A conformal image of the disc, of degree 9 and with twofold symmetry

The region is the image of |z| < 1 under f = z + z³/3 + z⁵/5 + z⁷/7 + z⁹/9. Bound the lowest eigenvalue λ of the continuum −∇² with a hard wall.

Bounds are rounded outwards (lower ones down, upper ones up). Gaps and percentages come from the printed bounds.

Here f′ = 1 + z² + z⁴ + z⁶ + z⁸. As (1 − z²)f′ = 1 − z¹⁰ has a positive real part, f is close-to-convex and so one-to-one (Kaplan). Pulled back to the disc, with z = r exp(iθ), the problem is −∇²ψ = λ|f′|²ψ. The area is π(1 + 1/3 + 1/5 + 1/7 + 1/9) ≤ 1.78731π, so with j = 2.4048255…, Faber–Krahn gives λ ≥ j²/1.78731 ≥ 3.235. The trial state 1 − r² gives λ ≤ 1/(1/6 + 1/60 + 1/210 + 1/504 + 1/990) ≤ 5.234. The torsion function solves −∇²w₁ = |f′|² term by term:

source | term of w₁ | ∫source×w₁/π
1 | (1 − r²)/4 | 0.16141
r⁴ | (1 − r⁶)/36 | 0.02951
r⁸ | (1 − r¹⁰)/100 | 0.01241
r¹² | (1 − r¹⁴)/196 | 0.00686
r¹⁶ | (1 − r¹⁸)/324 | 0.00437
2r² × cos 2θ | (r² − r⁴)/6 × cos 2θ | 0.02427
2r⁶ × cos 2θ | (r² − r⁸)/30 × cos 2θ | 0.01041
2r¹⁰ × cos 2θ | (r² − r¹²)/70 × cos 2θ | 0.00582
2r¹⁴ × cos 2θ | (r² − r¹⁶)/126 × cos 2θ | 0.00373
2r⁴ × cos 4θ | (r⁴ − r⁶)/10 × cos 4θ | 0.00623
2r⁸ × cos 4θ | (r⁴ − r¹⁰)/42 × cos 4θ | 0.00347
2r¹² × cos 4θ | (r⁴ − r¹⁴)/90 × cos 4θ | 0.00221
2r⁶ × cos 6θ | (r⁶ − r⁸)/14 × cos 6θ | 0.00207
2r¹⁰ × cos 6θ | (r⁶ − r¹²)/54 × cos 6θ | 0.00131
2r⁸ × cos 8θ | (r⁸ − r¹⁰)/18 × cos 8θ | 1/1620

The last column adds up to m₁ ≤ 0.27470. The disc with the same torsional rigidity πm₁ has a lower level (Kohler-Jobin), so λ ≥ j²/√(8m₁) ≥ 3.9011. Iterate −∇²wₙ₊₁ = |f′|²wₙ exactly, with mₙ = ∫|f′|²wₙ/π and m₀ = area/π. Then wₙ has the energy m₂ₙ₋₁/m₂ₙ, an upper bound, and the variance m₂ₙ₋₂/m₂ₙ − (m₂ₙ₋₁/m₂ₙ)². From below, Payne–Rayner's (∫ψ)² ≥ (4π/λ)∫ψ² gives λ²ⁿ⁺¹ ≥ 4/m₂ₙ, and Temple can use λ₂ ≥ 6.47, twice Faber–Krahn's bound (Krahn–Szegő).

n | m₂ₙ₋₁ | m₂ₙ | variance | Payne–Rayner | Temple | upper | Temple's gap/upper | time so far
1 | 0.2746945 | 0.05611559 | 7.89 | 4.1462 | no bound | 4.896 | – | 3 ms
2 | 0.01186045 | 0.002527274 | 0.18 | 4.3639 | 4.591 | 4.693 | 2.2% | 20 ms
3 | 0.0005399760 | 0.0001154907 | 0.023 | 4.4514 | 4.662 | 4.6755 | 0.29% | 80 ms

The best mixtures of the first two, three and four iterates put λ in [4.616, 4.682], [4.6696, 4.6722] and [4.672077, 4.672090]. Against the last upper bound, Faber–Krahn is 31% too low, and Kohler-Jobin 17%.